Boundary terms in a cluster bound for the spinless model with two repulsions on the orthogonal-dimer chain at n = 3/4

Spinless fermions move on an infinite one-dimensional lattice with sites A, B, C and D in each cell. Each cell's bonds, with the far end's cell offset in brackets, are of four types:
  α (sides): A–B, A–C, B–D, C–D, with t = 1, V = 3
  β (dimers): B–C, with t = 1.5, V = 3
  γ (dimers): D–A(1), with t = 1.5, V = 3
  δ (farther pairs): A–D, with t = 0, V = 0.75
Coordination numbers are 4 for A and D, and 3 for B and C.

  H = Σ_bonds [−t T_ij + V n_i n_j],

with T_ij = c†_i c_j + h.c. and n_i = c†_i c_i. There are n = 3/4 fermions per site, or 3 per cell, and e is the ground-state energy per site.

Take the cluster B0 D0 A1 B1 C1 D1 A2, with sites numbered 1 to 7 in that order. Sites are named by position, so B1 is site B of cell 1. Which equalities between the means of equivalent operators raise its lower bound on e most, starting from equal weights?

Bounds are rounded outwards (lower ones down, upper ones up). Gaps and percentages come from the printed numbers.

Averaging a ground state over the lattice's symmetries keeps its energy and gives equivalent terms equal means. The equivalent sites are A ~ D and B ~ C. So if a cluster operator h has the same total coefficient, for each type of term, as one cell of H − μ Σ n_i, then 4e − 3μ = ⟨h⟩, which is at least the lowest level λ of h over all sectors of particle number. Each bound has its own best μ, and a cluster's means refer to a mixture of the lowest states of h with the right density. The cluster has the bonds α 12 34 35 46 56, β 45, γ 23 67, δ 36. Equal weights give
  h = −0.8(T_12 + T_34 + T_35 + T_46 + T_56) − 1.5 T_45 − 0.75(T_23 + T_67) + 2.4(n_1 n_2 + n_3 n_4 + n_3 n_5 + n_4 n_6 + n_5 n_6) + 3 n_4 n_5 + 1.5(n_2 n_3 + n_6 n_7) + 0.75 n_3 n_6 − μ[0.5(n_2 + n_3 + n_6 + n_7) + (2/3)(n_1 + n_4 + n_5)],
and e ≥ 1.1447 at μ ≈ 12.61. The largest sector has 35 states. Some of the means that should agree are (uncertified)
  T_12 0.018, T_34 0.267, T_35 0.267, T_46 0.293, T_56 0.293;
  n_1 n_2 0.928, n_3 n_4 0.102, n_3 n_5 0.102, n_4 n_6 0.059, n_5 n_6 0.059;
  T_23 0.494, T_67 0.268;
  n_2 0.929, n_3 0.127, n_6 0.085, n_7 0.980;
  n_1 0.999, n_4 0.955, n_5 0.955.

Upper bounds come from trial states. Uncorrelated sites, filled at random, have energy 675/256. A Hartree–Fock state with about equal densities on equivalent sites gives e ≤ 1.8238. A matrix-product state of bond dimension 16 gives e ≤ 1.8170. A gap is the distance from a lower bound to 1.8170, relative to the energy 675/256 − 1.8170 ≈ 0.8197 gained over the uncorrelated sites.

If operators F and G are equivalent in the lattice, a multiple of F − G may be added to h, and the best one forces ⟨F⟩ = ⟨G⟩. For the five types of operator whose means disagree most, among simple ones on up to three orbitals, imposing just the most violated relation gives
  n_7 − n_6, with mean 0.895: e ≥ 1.4480;
  n_1 n_2 − n_4 n_6, with mean 0.869: e ≥ 1.3834;
  n_4 n_7 − n_1 n_3, with mean 0.810: e ≥ 1.3068;
  n_1 n_2 n_4 − n_1 n_3 n_4, with mean 0.785: e ≥ 1.3012;
  n_1 n_2 n_5 − n_1 n_3 n_5, with mean 0.785: e ≥ 1.3012.
Each step below makes such trials and keeps the best, reoptimizing all coefficients. An arrow is a translation, and ~ another symmetry.
step | F | G | their sites | ⟨F⟩, ⟨G⟩ before | both after | lower bound | its rise as a share of the starting gap
1 | n_7 | n_6 | A2 ~ D1 | 0.980, 0.085 | 0.990 | 1.4480 | 45%
2 | n_7 | n_3 | A2 → A1 | 0.990, 0.272 | 0.854 | 1.5513 | 15%
3 | n_1 | n_5 | B0 ~ C1 | 0.995, 0.463 | 0.979 | 1.6539 | 15%
4 | n_1 n_2 | n_3 n_4 | B0 D0 ~ A1 B1 | 0.844, 0.139 | 0.368 | 1.7508 | 14%
5 | n_5 T_46 | n_4 T_56 | C1 B1 D1 ~ B1 C1 D1 | 0.604, −0.226 | 0.204 | 1.7791 | 4.2%
6 | T_12 | T_35 | B0 D0 ~ A1 C1 | 0.370, 0.045 | 0.293 | 1.7946 | 2.3%
7 | T_35 | T_56 | A1 C1 ~ C1 D1 | 0.293, 0.226 | 0.241 | 1.7967 | 0.3%
8 | n_6 T_34 | n_6 T_35 | D1 A1 B1 ~ D1 A1 C1 | 0.218, 0.180 | 0.192 | 1.7971 | 0.1%
9 | T_25 | T_13 | D0 C1 ~ B0 A1 | −0.180, −0.202 | −0.184 | 1.7978 | 0.1%
10 | n_1 T_23 | n_5 T_23 | B0 D0 A1 ~ C1 D0 A1 | 0.827, 0.814 | 0.819 | 1.7994 | 0.2%
11 | n_3 T_56 | n_3 T_46 | A1 C1 D1 ~ A1 B1 D1 | 0.200, 0.181 | 0.192 | 1.7997 | 0.04%
12 | n_4 T_25 | n_5 T_24 | B1 D0 C1 ~ C1 D0 B1 | −0.177, −0.197 | −0.182 | 1.8000 | 0.04%
13 | n_7 T_35 | n_7 T_34 | A2 A1 C1 ~ A2 A1 B1 | 0.120, 0.109 | 0.116 | 1.8000 | 0%
14 | n_7 T_34 | n_2 T_56 | A2 A1 B1 ~ D0 C1 D1 | 0.116, 0.111 | 0.114 | 1.8001 | 0.01%
15 | n_4 T_26 | n_4 T_37 | B1 D0 D1 ~ B1 A1 A2 | 0.022, 0.017 | 0.020 | 1.8001 | 0%

At step 4 the largest mismatch, 0.833 between T_34 and T_35, would have gained 0.0463, against 0.0969 for the one kept. Steps 5, 8, 9, 10, 11, 12, 13, 14 and 15 bring in operators that h did not contain. Rounded to three decimals, the final certificate, at μ = 10.535, adds to h
  2.224(n_7 − n_6) + 1.068(n_7 − n_3) + 2.828(n_1 − n_5) + 0.837(n_1 n_2 − n_3 n_4) + 0.322(n_5 T_46 − n_4 T_56) + 0.289(T_12 − T_35) + 0.394(T_35 − T_56) + 0.018(n_6 T_34 − n_6 T_35) + 0.277(T_25 − T_13) + 1.663(n_1 T_23 − n_5 T_23) + 0.091(n_3 T_56 − n_3 T_46) + 0.146(n_4 T_25 − n_5 T_24) + 0.191(n_7 T_35 − n_7 T_34) + 0.137(n_7 T_34 − n_2 T_56) + 0.009(n_4 T_26 − n_4 T_37).
With 0, 1, 2, … fermions the lowest levels are about 0.00, −11.24, −18.23, −22.84, −24.19, −24.404, −24.405, −23.39. The proved minimum gives e ≥ [−24.4052 + 10.535 × 3]/4 ≥ 1.7999. A separate certificate, not shown, has less rounded coefficients, and its own minimum over all particle numbers gives 1.8001.

Optimizing the weights of H's terms imposes 15 relations and gives 1.8002. Whole families add next to nothing to that. The trials were of n_k T_ij, T_ij, n_i n_j and n_k n_i n_j, alone and in combination.

The gap 0.0168 of the best bound splits among the terms of H by the difference of their uncertified means:
term | coefficient per site | mean in the bound | in the best trial state | part of the gap
T_ij on α bonds | −1 | 0.24680 | 0.19977 | 0.04703
n_i n_j on α bonds | 3 | 0.50458 | 0.50545 | 0.00261
T_ij on β bonds | −0.375 | −0.11265 | −0.08286 | −0.01117
n_i n_j on β bonds | 0.75 | 0.88735 | 0.91714 | 0.02234
T_ij on γ bonds | −0.375 | 0.83927 | 0.89420 | −0.02060
n_i n_j on γ bonds | 0.75 | 0.11963 | 0.08615 | −0.02511
n_i n_j on δ bonds | 0.1875 | 0.26960 | 0.27821 | 0.00161
These approximate parts add up to 0.01671.

Result: 1.8002 ≤ e ≤ 1.8170, a gap of 2.0%. The lower bound comes from optimizing the weights of H's terms, by a separate certificate that is not shown.